Ising model on the square lattice, with J₁, J₂, J₄, J₅ and h

The infinite square lattice consists of the integer points (x, y), with metric R² = x² + y². Each site has a spin σ = ±1, and H = Σ J σᵢσⱼ − Σ h σᵢ, counting each pair once, with couplings labelled by symmetry class.

class | R² | example | pairs per site
1 | 1 | (0,0) to (1,0) | 2
2 | 2 | (0,0) to (1,1) | 2
4 | 5 | (0,0) to (2,1) | 4
5 | 8 | (0,0) to (2,2) | 2

Bound the ground-state energy per site, E₀, for (J₁, J₂, J₄, J₅, h) = (10, 9, 2, 8, 63), (3, 1, −1, −1, 3), (5, −3, −1, 2, 16), (5, 3, 1, 2, 13) and (10, 5, 11, 11, 17).

With spatial averages M = ⟨σ⟩ and C = ⟨σᵢσⱼ⟩, the energy per site is E = 2J₁C₁ + 2J₂C₂ + 4J₄C₄ + 2J₅C₅ − hM. An inequality that holds in every state of a small cluster can be averaged over all the cluster's symmetry images. That makes it a linear constraint on these moments in any configuration, periodic or not. Below, a, b, c, … are the values on a cluster's sites, in order, and brackets give the classes of their pairs. Each step adds a constraint that the last optimum violates, and minimizes E again. The steps were picked from a wider search, with the final certificate known.

For (10, 9, 2, 8, 63), E = −63M + 20C₁ + 18C₂ + 8C₄ + 16C₅. Term by term, E ≥ −125 at the moments (M, C₁, C₂, C₄, C₅) = (1, −1, −1, −1, −1).
On the pair a (0,0), b (1,0) [in class 1], L₁ = ⟨(1−a)(1−b)⟩ = 1 − 2M + C₁ ≥ 0. It was −2 at the last optimum; now linear programming gives E ≥ −85 at (1, 1, −1, −1, −1).
On (0,0), (2,2) [in class 5], L₂ = ⟨(1−a)(1−b)⟩ = 1 − 2M + C₅ ≥ 0. It was −2; now E ≥ −62 at (0, −1, −1, −1, −1).
On the straight row a (0,0), b (1,1), c (2,2) [ab, bc in class 2; ac in 5], ⟨(a+b+c)²⟩ = 3 + 4C₂ + 2C₅ ≥ 1, as the sum is odd, so L₃ = 1 + 2C₂ + C₅ ≥ 0. It was −2; now E ≥ −53 at (1, 1, −1, −1, 1).
On (0,0), (1,1) [in class 2], L₄ = ⟨(1−a)(1−b)⟩ = 1 − 2M + C₂ ≥ 0. It was −2; now E ≥ −47 at (1/3, −1/3, −1/3, −1, −1/3).
On (0,0), (1,0), (2,2) [ab in 1; bc in 4; ac in 5], (a+b+c)² ≥ 1 gives L₅ = 1 + C₁ + C₄ + C₅ ≥ 0. It was −2/3; now E ≥ −125/3 at (1/3, −1/3, −1/3, −1/3, −1/3).
On a (0,−1), b (0,0), c (1,0), d (2,1) [ab, bc in 1; ac, cd in 2; bd in 4; ad in 5], ⟨(a+b+c+d−1)²⟩ = 5 − 8M + 4C₁ + 4C₂ + 2C₄ + 2C₅ ≥ 1, so L₆ = 2 − 4M + 2C₁ + 2C₂ + C₄ + C₅ ≥ 0. It was −4/3; now E ≥ −32 at (2/3, 1/3, 1/3, −1, 1/3).
On a (1,0), b (2,0), c (0,1), d (1,1), e (0,2) [ab, ad, cd, ce in 1; ac, bd, de in 2; ae, bc in 4; be in 5], ⟨(a+b+c+d+e−2)²⟩ = 9 − 20M + 8C₁ + 6C₂ + 4C₄ + 2C₅ ≥ 1, so L₇ = 4 − 10M + 4C₁ + 3C₂ + 2C₄ + C₅ ≥ 0. It was −2; now E ≥ −31 at (1/3, −1/3, −1/3, 1, −1/3).
On the square a (0,0), b (1,0), c (0,1), d (1,1) [ab, ac, bd, cd in 1; ad, bc in 2], ⟨(a+b+c+d−1)²⟩ = 5 − 8M + 8C₁ + 4C₂ ≥ 1, so L₈ = 1 − 2M + 2C₁ + C₂ ≥ 0. It was −2/3; now E ≥ −89/3 at (1/3, 0, −1/3, 1/3, −1/3).
The certificate is E + 89/3 = (59/6)L₂ + (11/6)L₄ + (13/3)L₆ + (11/6)L₇ + 2L₈, in which no term is negative. From above, a search of periodic cells suggests σ = −1 only where 3x + y ≡ 0, 1 mod 6 (6-site cell). Per cell 6 of 12, 8 of 12, 8 of 24 and 8 of 12 pairs are antiparallel, which matches the optimum, so E₀ = −89/3.
Relative to the ordering energy (a uniformly random configuration’s energy minus this one’s), 89/3, the gap went 321%, 187%, 109%, 79%, 58%, 40%, 7.9%, 4.5%, 0, and dropping one constraint reopens it to 38% (L₂), 0.56% (L₆), 7.9% (L₇) or 4.5% (L₈). Dropping just L₄ costs nothing. For general couplings the multipliers are (8J₅ + h − 4J₂ − 16J₄)/6 on L₂, (8J₂ + h − 6J₁ − 16J₄ − 4J₅)/6 on L₄, (4J₂ + 4J₄ + 4J₅ − h)/3 on L₆, (8J₄ + h − 4J₂ − 4J₅)/6 on L₇ and J₁ − 4J₄ on L₈. Varying h alone, the proof holds for 52 ≤ h ≤ 76. Above 76 the structure is beaten by σ = −1 only where 2x + y ≡ 0 mod 4 (4-site cell), with moments (1/2, 0, 0, 1/2, 0).

For (3, 1, −1, −1, 3), E = −3M + 6C₁ + 2C₂ − 4C₄ − 2C₅. With L₁ to L₈, E ≥ −11 at (−1, −1, −1, 1, 1).
On (0,0), (2,1), (1,2) [bc in 2; ab, ac in 4], (b+c−a)² ≥ 1 gives L₉ = 1 + C₂ − 2C₄ ≥ 0. It was −2; now E ≥ −10 at (0, −1, 1, 1, 1).
On the sites of L₅, (a+b−c)² ≥ 1 gives L₁₀ = 1 + C₁ − C₄ − C₅ ≥ 0. It was −2; now E ≥ −6 at (0, −1, 1, 1, −1).
On (0,0), (1,0), (2,1) [ab in 1; bc in 2; ac in 4], (a+b−c)² ≥ 1 gives L₁₁ = 1 + C₁ − C₂ − C₄ ≥ 0. It was −2; now E ≥ −16/3 at (−2/3, −1, −1/3, 1/3, −1/3).
On (0,0), (1,0), (0,1) [ab, ac in 1; bc in 2], (a+b+c)² ≥ 1 gives L₁₂ = 1 + 2C₁ + C₂ ≥ 0. It was −4/3; now E ≥ −5 at (0, −1/2, 0, 1/2, 0).
On a (0,0), b (1,0), c (0,1), d (1,1), e (2,2) [ab, ac, bd, cd in 1; ad, bc, de in 2; be, ce in 4; ae in 5], ⟨(a+b+c+d−e)²⟩ = 5 + 8C₁ + 2C₂ − 4C₄ − 2C₅ ≥ 1, so L₁₃ = 2 + 4C₁ + C₂ − 2C₄ − C₅ ≥ 0. It was −1; now E ≥ −24/5 at (2/5, −1/5, 1/5, 3/5, 1/5).
On a (0,0), b (1,0), c (0,1), d (2,2) [ab, ac in 1; bc in 2; bd, cd in 4; ad in 5], ⟨(a+b+c−d−1)²⟩ = 5 − 4M + 4C₁ + 2C₂ − 4C₄ − 2C₅ ≥ 1, so L₁₄ = 2 − 2M + 2C₁ + C₂ − 2C₄ − C₅ ≥ 0. It was −2/5; now E ≥ −13/3 at (1/3, −1/3, 1/3, 1/3, 1/3).
The certificate is E + 13/3 = (1/3)L₁ + (5/6)L₁₃ + (7/6)L₁₄. Take σ = −1 only where x − y ≡ 0 mod 3 (3-site cell). Per cell 4 of 6, 2 of 6, 4 of 12 and 2 of 6 pairs are antiparallel, which matches the optimum, so E₀ = −13/3.
Relative to the ordering energy, 13/3, the gap went 154%, 131%, 38%, 23%, 15%, 11%, 0, and dropping one constraint reopens it to 15% (L₁₃) or 11% (L₁₄). Dropping just L₁ costs nothing. For general couplings the multipliers are (2J₁ − 8J₂ + 20J₄ − 20J₅ + h)/3 on L₁, 2J₂ − 4J₄ + 6J₅ on L₈, 4J₅ − 4J₄ on L₁₁, (4J₁ − 4J₂ + 16J₄ − 16J₅ − h)/6 on L₁₃ and (4J₂ + 4J₅ + h − 4J₁ − 16J₄)/6 on L₁₄. Varying h alone, the proof holds for 2 ≤ h ≤ 8. Below 2 the structure is beaten by σ = −1 only where y ≡ 0 mod 2 (2-site cell), with moments (0, 0, −1, 0, 1). Above 8 it is beaten by σ = +1 everywhere, with moments (1, 1, 1, 1, 1).

For (5, −3, −1, 2, 16), E = −16M + 10C₁ − 6C₂ − 4C₄ + 4C₅. With L₁ to L₁₄, E ≥ −44/3 at (1/3, −1/3, 1, −1/3, −1/3).
On the sites of L₃, (a−b+c)² ≥ 1 gives L₁₅ = 1 − 2C₂ + C₅ ≥ 0. It was −4/3; now E ≥ −40/3 at (1/3, −1/3, 1/3, 1/3, −1/3).
On a (0,0), b (1,0), c (2,0), d (0,1), e (1,1), f (2,1), g (0,2), k (1,2), add these lines, whose means follow the arrows:
  −(a + b + c + d + e + g) → −6M
  ab + ad + bc + dg + ef + ek → 6C₁
  −(ae + ce + eg) → −3C₂
  −(af + ak + ck + fg) → −4C₄
  cg → C₅
  ac + ag − (bk + df) → 0, in a further class 3, with R² = 4
Over 2⁸ states the least sum is −6, so L₁₆ = 6 − 6M + 6C₁ − 3C₂ − 4C₄ + C₅ ≥ 0. It was −2/3; now E ≥ −38/3 at (1/3, −1/3, 1/3, 1/6, −1/3).
The certificate is E + 38/3 = (10/3)L₁ + (4/3)L₂ + (1/3)L₈ + (5/3)L₁₅ + L₁₆. Take σ = −1 only where 3x + 2y ≡ 0, 1, 5, 6 mod 12 (12-site cell). Per cell 16 of 24, 8 of 24, 20 of 48 and 16 of 24 pairs are antiparallel, which matches the optimum, so E₀ = −38/3.
Relative to the ordering energy, 38/3, the gap went 16%, 5.3%, 0, and dropping one constraint reopens it to 13% (L₁), 7.4% (L₂), 0.48% (L₈), 16% (L₁₅) or 5.3% (L₁₆). The simpler choice of σ = +1 everywhere has moments (1, 1, 1, 1, 1), so the certificate's nonzero term is L₈ = 2, and it lies (1/3)·2 = 2/3 above the lower bound.

For (5, 3, 1, 2, 13), E = −13M + 10C₁ + 6C₂ + 4C₄ + 4C₅. With L₁ to L₁₆, E ≥ −74/9 at (2/9, −1/3, 1/9, −1/9, −5/9).
On the sites of L₁₃, ⟨(2a+b+c+d+e−1)²⟩ = 9 − 12M + 12C₁ + 8C₂ + 4C₄ + 4C₅ ≥ 1, so L₁₇ = 2 − 3M + 3C₁ + 2C₂ + C₄ + C₅ ≥ 0. It was −1/9; now E ≥ −8 at (1/4, −3/8, 1/4, −1/8, −1/2).
On a (0,0), b (1,0), c (2,0), d (0,1), e (1,1), f (2,1), g (0,2), add:
  −2(b + c + d + e + f + g) → −12M
  2(bc + be + cf + de + dg + ef) → 12C₁
  2(bd + bf + ce + eg) → 8C₂
  2(bg + cd + fg) → 6C₄
  3cg → 3C₅
  2df − (ac + ag) → 0, in class 3
Over 2⁷ states the least sum is −7, so L₁₈ = 7 − 12M + 12C₁ + 8C₂ + 6C₄ + 3C₅ ≥ 0. It was −3/4; now E ≥ −53/7 at (1/7, −3/7, 1/7, 1/7, −5/7).
On (−3,0), (1,0), (0,2) [bc in 4; ac in a further class 8, with R² = 13; ab in a further class 9, with R² = 16], (b+c−a)² ≥ 1 gives 1 + C₄ − C₈ − C₉ ≥ 0. On the parallelogram a (−1,0), b (0,0), c (1,2), d (2,2) [ab, cd in 1; bc in 4; ac, bd in 5; ad in 8], ⟨(a+b+c+d−1)²⟩ = 5 − 8M + 4C₁ + 2C₄ + 4C₅ + 2C₈ ≥ 1, so 2 − 4M + 2C₁ + C₄ + 2C₅ + C₈ ≥ 0. On the square a (0,−2), b (−2,0), c (2,0), d (0,2) [ab, ac, bd, cd in 5; ad, bc in 9], ⟨(a+b+c+d−1)²⟩ = 5 − 8M + 8C₅ + 4C₉ ≥ 1, so 1 − 2M + 2C₅ + C₉ ≥ 0. Adding these three cancels C₈ and C₉ and leaves 4 − 6M + 2C₁ + 2C₄ + 4C₅ ≥ 0, or L₁₉ = 2 − 3M + C₁ + C₄ + 2C₅ ≥ 0. It was −1/7; now E ≥ −15/2 at (1/6, −1/3, 0, 1/6, −2/3).
The certificate is E + 15/2 = L₂ + L₈ + (1/2)L₁₇ + (1/2)L₁₈ + (1/2)L₁₉. Take σ = −1 only where 3x + 2y ≡ 0, 1, 4, 7, 8 mod 12 (12-site cell). Per cell 16 of 24, 12 of 24, 20 of 48 and 20 of 24 pairs are antiparallel, which matches the optimum, so E₀ = −15/2.
Relative to the ordering energy, 15/2, the gap went 9.6%, 6.7%, 0.95%, 0, and dropping one constraint reopens it to 1.2% (L₂), 2.5% (L₈), 0.61% (L₁₇), 5.2% (L₁₈) or 0.95% (L₁₉). As C₄ = 1/6 − (1/6)L₂ − (1/3)L₈ − (7/6)L₁₇ + (1/3)L₁₈ + (1/6)L₁₉, any configuration within ε of E₀ has 1/6 − (7/3)ε ≤ C₄ ≤ 1/6 + (2/3)ε.

For (10, 5, 11, 11, 17), E = −17M + 20C₁ + 10C₂ + 44C₄ + 22C₅. With L₁ to L₁₉, E ≥ −2606/51 at (10/51, 7/17, −5/17, −1, −7/17).
On (0,0), (2,1) [in class 4], L₂₀ = ⟨(1−a)(1−b)⟩ = 1 − 2M + C₄ ≥ 0. It was −20/51; now E ≥ −628/13 at (0, 3/13, −5/13, −1, −3/13).
On the sites of L₉, (a+b+c)² ≥ 1 gives L₂₁ = 1 + C₂ + 2C₄ ≥ 0. It was −18/13; now E ≥ −3042/83 at (18/83, −7/83, 11/83, −47/83, −29/83).
On the sites of L₁₄, ⟨(a+b+c+d−1)²⟩ = 5 − 8M + 4C₁ + 2C₂ + 4C₄ + 2C₅ ≥ 1, so L₂₂ = 2 − 4M + 2C₁ + C₂ + 2C₄ + C₅ ≥ 0. It was −32/83; now E ≥ −402/11 at (2/11, 1/11, 3/11, −7/11, −5/11).
On the sites of L₁₃, ⟨(a+b+c−d+2e−1)²⟩ = 9 − 8M − 4C₂ + 8C₄ + 4C₅ ≥ 1, so L₂₃ = 2 − 2M − C₂ + 2C₄ + C₅ ≥ 0. It was −4/11; now E ≥ −466/13 at (2/13, 1/13, 1/13, −7/13, −7/13).
On a (0,−2), b (1,−2), c (0,−1), d (1,−1), e (−2,0), f (−1,0), g (2,0), k (3,0), l (−2,1), m (−1,1), o (2,1), p (3,1), r (0,2), s (1,2), t (0,3), u (1,3), add:
  −2(a + b + c + d + e + f + g + k + l + m + o + p + r + s + t + u) → −32M
  2(ab + ac + bd + ef + el + gk + kp + lm + op + rt + su + tu) → 24C₁
  ad + bc + em + fl + gp + ko + ru + st → 8C₂
  3(af + bg + ce + dk + lr + mt + ou + ps) + 2(cg + cm + df + do + fr + gs + ms + or) → 40C₄
  2(ae + ag + bf + bk + cl + dp + er + ks + lt + mu + ot + pu) → 24C₅
Over 2¹⁶ states the least sum is −32, so L₂₄ = 4 − 4M + 3C₁ + C₂ + 5C₄ + 3C₅ ≥ 0. It was −8/13; now E ≥ −34 at (0, 1/2, 0, −1/2, −1).
The certificate is E + 34 = L₂ + (35/4)L₅ + L₁₅ + (33/4)L₂₁ + (15/4)L₂₄. Take σ = −1 only where y ≡ 0, 1 mod 4 (4-site cell). Per cell 2 of 8, 4 of 8, 12 of 16 and 8 of 8 pairs are antiparallel, which matches the optimum, so E₀ = −34.
Relative to the ordering energy, 34, the gap went 50%, 42%, 7.8%, 7.5%, 5.4%, 0, and dropping one constraint reopens it to 21% (L₅), 26% (L₂₁) or 5.4% (L₂₄). Dropping just L₂ or L₁₅ costs nothing. For general couplings the multipliers are (2J₂ + 4J₅ − 3J₁ − 2J₄)/2 on L₂, (6J₂ + 12J₅ − J₁ − 6J₄ − 3h)/4 on L₅, (2J₄ − J₁ − 2J₂)/2 on L₁₅, (2J₂ + 6J₄ + 4J₅ − 7J₁ − h)/4 on L₂₁ and (3J₁ − 2J₂ + 2J₄ − 4J₅ + h)/4 on L₂₄. Varying h alone, the proof holds for 2 ≤ h ≤ 86/3.

The searches whose results were kept took 2 s.